Moment hierarchy for the spin-1/2 Heisenberg model on the stacked honeycomb lattice, J = (1, 1)

Spins 1/2 sit on the infinite stacked honeycomb lattice (identical layers directly above each other). Its 3D cell has two sites (A1, A2), and A2(−1,0,0) is A2 shifted by (−1,0,0) cells. Each cell's five bonds form two symmetry classes:
class 1, J₁ = 1: A1–A2, A1–A2(−1,0,0), A1–A2(0,−1,0) (in a layer, making sheets)
class 2, J₂ = 1: A1–A1(0,0,1), A2–A2(0,0,1) (between layers, making chains)
H = Σ J Sᵢ·Sⱼ counts each bond once, with ħ = 1. Bound the ground-state energy per site, e.

Bounds and proved ranges are rounded outwards (lower ends down, upper ends up), and a tiny safety margin can shift even round values. Gaps and percentages come from the printed numbers.

Let c₁, c₂ be the means of ⟨S·S⟩ over each class. Then e = 1.5 c₁ + c₂. Squares give a first bound. Their four-spin terms cancel by S×S = iS, and an unbonded pair is given its extreme S·S.
Let S be A1's spin, and L₁ the sum over A2, A2(−1,0,0), A2(0,−1,0) and L₂ the sum over A1(0,0,1), A1(0,0,−1). For U = −3.5 S − 0.5 L₁ − 0.5 L₂ + iS×(L₁ + L₂) and V = 1.8 + S·(L₁ + L₂),
  0 ≤ U†·U + V² = 12.4275 + 12.1 S·L₁ + 12.1 S·L₂ + L₁² + 2L₁·L₂ + L₂².
On average S·L₁ = 3c₁, S·L₂ = 2c₂, L₁² ≤ 3.75, L₁·L₂ ≤ 1.5 and L₂² ≤ 2, so 36.3 c₁ + 24.2 c₂ ≥ −21.1775.
Multiplying by 0.04132 gives e ≥ −0.87506 + R, with the remainder R = 0.00009 c₁ + 0.00006 c₂ (rounded away from zero). Since c₁ ≥ −3/4 and c₂ ≥ −3/4, R ≥ −0.00012. So e ≥ −0.8752.

Any state bounds e from above. These repeat a unit along the given cell vectors, perhaps with commuting or disjoint gates on top, so that interval arithmetic can evaluate them on the infinite lattice.
optimized unit | repeated by | e ≤
four unentangled spins | (1,0,0) (0,1,0) (0,0,2) | −0.625 + 10⁻⁶
four spins with 10 commuting gates exp(−iθSᶻSᶻ), one a bond, in local axes | (1,0,0) (0,1,0) (0,0,2) | −0.7617
one 16-site cluster | (1,0,2) (1,0,−2) (1,−2,0) | −0.7180
one 16-site cluster joined by four 4-site gates | (2,−2,0) (1,1,0) (0,0,2) | −0.7689

The matrix ⟨P†Q⟩ over any list of operators is positive semidefinite in every state. A ground state averaged over symmetries keeps its energy, so entries can be equated under translations and 24 point operations, and many vanish or coincide by spin symmetries and time reversal. Optimizing over the remaining entries, or moments, is a semidefinite program, whose dual certificate is verified in interval arithmetic. The list is centred on A1, with 1 included, and reach is the sum of an operator's sites' distances from the centre, in bonds. For example, with A1, A2, A1(0,0,1) as sites 0 to 2, the matrix's real part, summed over components, includes
P \ Q | S₀ | S₁ | S₂ | iS₀×S₁ | iS₀×S₂
S₀ | 3/4 | c₁ | c₂ | −c₁ | −c₂
S₁ | c₁ | 3/4 | ⟨S₁·S₂⟩ | c₁ | 0
S₂ | c₂ | ⟨S₁·S₂⟩ | 3/4 | 0 | c₂
iS₀×S₁ | −c₁ | c₁ | 0 | 3/8 − (1/2)c₁ | (1/2)⟨S₁·S₂⟩
iS₀×S₂ | −c₂ | 0 | c₂ | (1/2)⟨S₁·S₂⟩ | 3/8 − (1/2)c₂

rung | operators added (how many) | moments | e ≥ | relative gap to −0.7689 | uncertified c₁, c₂ | seconds
1 | Sᵢ to reach 1 (6) | 5 | −1.8751 | 144% | −0.75, −0.75 | <0.1
2 | Sᵢ to reach 4 (99) | 74 | −1.8751 | 144% | −0.75, −0.75 | <0.1
3 | Sᵢ·Sⱼ on bonds to reach 7 (170) | 267 | −1.2148 | 58% | −0.49, −0.49 | 0.7
4 | Sᵢ×Sⱼ on bonds to reach 5 (75) | 432 | −0.8228 | 7.0% | −0.33, −0.33 | 1
5 | rank-2 SᵢSⱼ on bonds to reach 5 (75) | 432 | −0.8228 | 7.0% | −0.33, −0.33 | 2
6 | products of spins two steps apart to reach 2 (72) | 823 | −0.8095 | 5.3% | −0.32, −0.33 | 3
7 | three-spin products to reach 2 (40) | 1015 | −0.8079 | 5.1% | −0.32, −0.33 | 4
8 | Sᵢ to reach 5 (176); Sᵢ·Sⱼ on bonds to reach 9 (325); Sᵢ×Sⱼ on bonds to reach 7 (170); rank-2 SᵢSⱼ on bonds to reach 9 (325); three-spin products to reach 4 (144) | 3074 | −0.8005 | 4.1% | −0.32, −0.32 | 55
Rank 2 is the symmetric traceless part of the tensor product, and pairs two steps apart get all three products. Three-spin products live on connected triples, as Sᵢ(Sⱼ·Sₖ) and Sᵢ·(Sⱼ×Sₖ). The levels of a three-arm star require 3c₁ ≥ −1.25, but rungs 1, 2 and 3 have −2.25, −2.25 and −1.47. Rung 4 has −0.99.

Starting from rung 7's −0.8079, each group of operators is either dropped or extended by one shell, and the extensions' gains were used to choose rung 8:
operators | e ≥ if dropped | next reach (how many) | moments | e ≥ if extended
Sᵢ | −0.8315 | 5 (176) | 1300 | −0.8060
Sᵢ·Sⱼ on bonds | −0.8080 | 9 (325) | 1340 | −0.8079
Sᵢ×Sⱼ on bonds | −0.8250 | 7 (170) | 1426 | −0.8043
rank-2 SᵢSⱼ on bonds | −0.8079 | 7 (170) | 1426 | −0.8079
products of spins two steps apart | −0.8155 | 4 (321) | 1917 | −0.8064
three-spin products | −0.8095 | 3 (120) | 1178 | −0.8047
Dropping Sᵢ costs most, 0.0236 or 61% of that rung's gap. Of the extensions that were run, that of Sᵢ×Sⱼ on bonds gains most, 0.0036 or 9.2% of that rung's gap. Adding Sᵢ·Sⱼ on bonds gained 0.6603 at first, but only 0.0001 of that is lost by dropping them now.

Rung 8 raises the −0.8752 worked out above to −0.8005, with a separate certificate that isn't printed. So −0.8005 ≤ e ≤ −0.7689, which is 0.1439 to 0.1755 below the unentangled state's −0.625. Quantum Monte Carlo on 864 sites at temperature 1/40 gives an uncertified −0.7810 ± 0.0001, 62% of the way from the lower bound to the upper. Minimizing and maximizing a mean under rung 7 and e ≤ −0.7689 bounds it too.
symmetry-averaged mean | rung 8, uncertified | best trial state | proved range
c₁ | −0.318 | −0.302 | −0.367 to −0.242
c₂ | −0.324 | −0.316 | −0.405 to −0.219
S·S on A1–A2(0,0,1) (2 steps) | 0.210 | not run | 0.146 to 0.243
S·S on A1–A1(1,0,0) (2 steps) | 0.194 | not run | 0.092 to 0.241
S·S on A1–A2(1,−1,0) (3 steps) | −0.190 | not run | −0.307 to −0.020
S·S on A1–A1(1,0,1) (3 steps) | −0.192 | not run | −0.264 to −0.078
S·S on A1–A2(1,−1,1) (4 steps) | 0.183 | not run | not run

At other values of the spin S, rung 7 and a state with commuting gates, its repeating unit and angles chosen afresh for each row, give these bounds, beside the rung's uncertified means, all divided by S²:
S | e/S² ≥ | e/S² ≤ | relative gap | c₁ | c₂ | S·S on A1–A2(0,0,1)
1 | −2.8433 | −2.7620 | 2.9% | −1.13 | −1.14 | 0.92
3/2 | −2.7223 | −2.6720 | 1.9% | −1.09 | −1.09 | 0.95
2 | −2.6641 | −2.6280 | 1.4% | −1.06 | −1.07 | 0.96
5/2 | −2.6300 | −2.6019 | 1.1% | −1.05 | −1.05 | 0.97
3 | −2.6076 | −2.5847 | 0.89% | −1.04 | −1.04 | 0.97